A one-dimensional mixture of three Bose gases with contact repulsion

Spinless particles fill an infinite line, with ħ = 1, total density 1 and pair potentials λc δ(x − x′). We bound the ground-state energy per particle, E, at λ = 0.05, 0.2, 1 and 5.

Species | Density | Mass | c with A | c with B | c with C
A (boson) | 0.4 | 1 | 5 | 1 | 1
B (boson) | 0.4 | 1 | 1 | 3 | 3
C (boson) | 0.2 | 1 | 1 | 3 | 4

Bounds on E and e(γ) are rounded outwards (lower ones down, upper ones up). Gaps come from the printed numbers.

A Lieb–Liniger gas of density n, inverse mass μ and coupling g has the energy density μn³e(γ)/2, with γ = g/(μn). Here e rises from γ at weak coupling to π²/3, and is enclosed from its integral equation, at the unrounded γ. The lowest state of any symmetry is bosonic, so this is a lower bound for any set of species that share μ and g. Split H into such pieces, where the μ's of those that hold a species add to at most its 1/mass, and the g's of those that hold a pair to at most its λc. The pieces' energies add to a lower bound.

λ | Piece | n | μ | g | γ | e(γ) ≥ | Energy
0.05 | ABC | 1 | 0.31 | 0.05 | 0.161 | 0.13548 | 0.020999
0.05 | BC | 0.6 | 0.62 | 0.1 | 0.269 | 0.21432 | 0.014351
0.05 | A | 0.4 | 0.69 | 0.2 | 0.725 | 0.49636 | 0.010960
0.05 | C | 0.2 | 0.07 | 0.05 | 3.57 | 1.4917 | 0.000418
So E ≥ 0.04672.
0.2 | ABC | 1 | 0.35 | 0.2 | 0.571 | 0.4090 | 0.07158
0.2 | BC | 0.6 | 0.65 | 0.4 | 1.03 | 0.6516 | 0.04574
0.2 | A | 0.4 | 0.65 | 0.8 | 3.08 | 1.372 | 0.02854
So E ≥ 0.1458. Unused coupling: CC 0.2.
1 | ABC | 1 | 0.46 | 1 | 2.17 | 1.109 | 0.2551
1 | BC | 0.6 | 0.539 | 2 | 6.18 | 1.943 | 0.1131
1 | A | 0.4 | 0.54 | 4 | 18.5 | 2.686 | 0.0464
1 | C | 0.2 | 0.001 | 1 | 5000 | 3.287 | 0.00001
So E ≥ 0.414.
5 | ABC | 1 | 1 | 5 | 5.00 | 1.768 | 0.8840
So E ≥ 0.884. Unused coupling: AA 20, BB 10, BC 10, CC 15.

From above, a group of species shares one Lieb–Liniger wavefunction, with μ averaged over its particles and g over its pairs. Groups that overlap are independent, and add the mean field λc n n′ for each two of their species.

λ | Group | n | μ | g | γ | e(γ) ≤ | Energy
0.05 | A | 0.4 | 1 | 0.25 | 0.625 | 0.44031 | 0.014090
0.05 | BC | 0.6 | 1 | 7/45 | 0.259 | 0.20758 | 0.022419
Mean field adds 0.012000, so E ≤ 0.04851.
0.2 | A | 0.4 | 1 | 1 | 2.50 | 1.212 | 0.03878
0.2 | BC | 0.6 | 1 | 28/45 | 1.04 | 0.6572 | 0.07098
Mean field adds 0.04800, so E ≤ 0.1578.
1 | A | 0.4 | 1 | 5 | 12.5 | 2.462 | 0.0788
1 | BC | 0.6 | 1 | 28/9 | 5.19 | 1.799 | 0.1943
Mean field adds 0.2400, so E ≤ 0.514.
5 | ABC | 1 | 1 | 12 | 12.0 | 2.435 | 1.2175
So E ≤ 1.218.

Method | λ = 0.05 | λ = 0.2 | λ = 1 | λ = 5
E ≥, pieces of one species (0.02 s per λ) | 0.02581 | 0.0727 | 0.156 | 0.206
E ≥, pieces of up to two species (0.05 s) | 0.04309 | 0.1318 | 0.351 | 0.615
E ≥, pieces of up to three species (0.06 s) | 0.04672 | 0.1458 | 0.414 | 0.884
E ≤, all independent | 0.04982 | 0.1688 | 0.637 | 2.607
E ≤, one group | 0.05165 | 0.1769 | 0.591 | 1.218
E ≤, all apart | 0.08102 | 0.2637 | 0.777 | 1.350
E ≤, best grouping | 0.04851 | 0.1578 | 0.514 | 1.218
best gap/upper bound | 3.7% | 7.6% | 19% | 27%